Bounds on ground-state correlations in the attractive Hubbard model on the diamond lattice at n = 1/2

Spin-½ electrons move on an infinite three-dimensional lattice with sites A and B in each cell. Each cell's bonds, with the far end's cell offset in brackets, are A–B, B–A(1,0,0), B–A(0,1,0), B–A(0,0,1). Each site has four bonds.

  H = −Σ_bonds t T_ij + Σ_sites U d_i,

with T_ij = Σ_σ (c†_iσ c_jσ + h.c.), n_i = n_i↑ + n_i↓ and d_i = n_i↑ n_i↓. Here t = 1 and U = −4. There are n = 1/2 electrons per site, or 1 per cell, and e is the ground-state energy per site. What can be proved about ⟨d(A000)⟩ and ⟨T(A000,B000)⟩ and about other local means, in any ground state averaged over the translations and point symmetries of H? Sites are named by position, so B100 is site B of cell (1,0,0).

Bounds and proved ranges are rounded outwards (lower ends down, upper ends up), and a tiny safety margin can shift even round values. Percentages and ratios come from the printed numbers.

Averaging also over spin rotations changes none of the means bounded here. The state's expectation values (moments) have the given density, and obey four more kinds of constraint. Minimizing and maximizing a mean over all symmetric moments that do so is a semidefinite program, whose dual certifies the range.

Positivity: ⟨O†O⟩ ≥ 0 for every O on one bond, and for all linear combinations of the following. Operators are taken from windows: those of radius 0 to 2, counted in bonds, around the sites A000 B000 A001 hold 3, 11 and 33 sites. The largest supplies c_i; b_i. That of radius 1 supplies S_i; {n_i, n_i²}; c_i c_i; c†_i c_j; c_i c_j; ñ_i c_j; S_i c_j; c†_i c_j c_j; S_i S_j. Here a pair i, j is a bond; ñ_i = n_i − 1; b_iσ = (2n_i,−σ − 1)c_iσ; S is the spin. Adjoints and all spin components are included. Positivity is also imposed for all O on the sites A000 B000 A001 A010. These involve 689 moments and give e ≥ −1.751.

Energy: a ground state lies below every trial state. Uncorrelated sites, filled at random so as to minimize just the on-site terms, have energy −1. A BCS state (on-site pair amplitudes up to 0.29) gives e ≤ −1.619. Separate rods holding 3/4 of the bonds, in matrix-product states of bond dimension 50, give e ≤ −1.533. So the moments' energy is held below −1.619.

Stationarity: ⟨[H, O]⟩ = 0 for every number-conserving O. A search among O of low degree gave 14 independent equations with no new moments, raising the bound to −1.748. An example follows. We write P_ij = c†_i↑ c†_i↓ c_j↓ c_j↑ + h.c., X_ij = Σ_σ (c†_iσ c_jσ + h.c.) n_i,−σ, Y_ij = Σ_σ (c†_iσ c_jσ + h.c.)(n_i,−σ − n_j,−σ)², S_ij = ½ c†_i σ c_j + h.c. (σ being the Pauli matrices) and R_kij = c†_k↑ c†_k↓ (c_i↓ c_j↑ + c_j↓ c_i↑) + h.c.
O = Σ_σ n_i,−σ c†_iσ c_jσ − h.c., with i = B000, j = A000, gives after merging equivalent terms
  4⟨d(A000)⟩ − ⟨n(A000) n(B000)⟩ + 4⟨S(A000)·S(B000)⟩ + 2⟨P(A000,B000)⟩ − 2⟨Y(A000,B000)⟩ + 3⟨X(A000,A001)⟩ − 1.5⟨n(B000) T(A000,A001)⟩ + 6⟨S(B000)·S(A000,A001)⟩ + 3⟨R(B000,A000,A001)⟩ = 0.
Without stationarity, the moments found at the lowest and highest ⟨d(A000)⟩ make it −0.51 and 0.84.

Stability: the state is a ground state of H − μN for some chemical potential μ, so ⟨O†[H − μN, O]⟩ ≥ 0. This is imposed for linear combinations of one-site operators from the window of radius 1. Since μ is unknown, they have to conserve N. For Hermitian O it is the sum rule ⟨[O, [H, O]]⟩ ≥ 0:
  O = d(A000) gives 4⟨X(A000,B000)⟩ ≥ 0;
  O = n(A000) gives 4⟨T(A000,B000)⟩ ≥ 0.

The table has the proved ranges as constraints are added, and then as some are weakened again.
constraints | ⟨d(A000)⟩ | ⟨T(A000,B000)⟩ | seconds
single bonds and energy | 0.000 to 0.244 | 0.322 to 1.001 | <0.1
positivity and energy | 0.070 to 0.209 | 0.393 to 0.669 | 8
+ stationarity | 0.080 to 0.182 | 0.447 to 0.649 | 8
+ stability | 0.080 to 0.182 | 0.447 to 0.649 | 10
no energy ceiling | 0.000 to 0.251 | −0.001 to 0.649 | 7
no energy ceiling and no stability | 0.000 to 0.251 | −0.653 to 0.649 | 8
For ⟨d(A000)⟩, stationarity narrows the range by 27%. With no ceiling it is 2.5 times as wide. For ⟨T(A000,B000)⟩, stationarity narrows the range by 27%. With no ceiling it is 3.2 times as wide, and there stability cuts 50% of the range.

With all constraints, the proved ranges are these, beside uncertified values.
mean | bonds apart | proved range | best trial state
⟨d(A000)⟩ | 0 | 0.080 to 0.182 | 0.146
⟨T(A000,B000)⟩ | 1 | 0.447 to 0.649 | 0.519
⟨T(A000,A001)⟩ | 2 | 0.030 to 0.302 | 0.136
⟨S(A000)·S(B000)⟩ | 1 | −0.057 to −0.004 | −0.031
⟨S(A000)·S(A001)⟩ | 2 | −0.045 to 0.042 | −0.002
⟨n(A000) n(B000)⟩ | 1 | 0.039 to 0.464 | 0.224
⟨n(A000) n(A001)⟩ | 2 | 0.091 to 0.662 | 0.248
⟨P(A000,B000)⟩ | 1 | −0.050 to 0.318 | 0.200

The sign of the spin correlation is antiferromagnetic for ⟨S(A000)·S(B000)⟩, and left open for ⟨S(A000)·S(A001)⟩. The energy itself is known to 21% of the 0.619 gained over the uncorrelated sites: −1.748 ≤ e ≤ −1.619.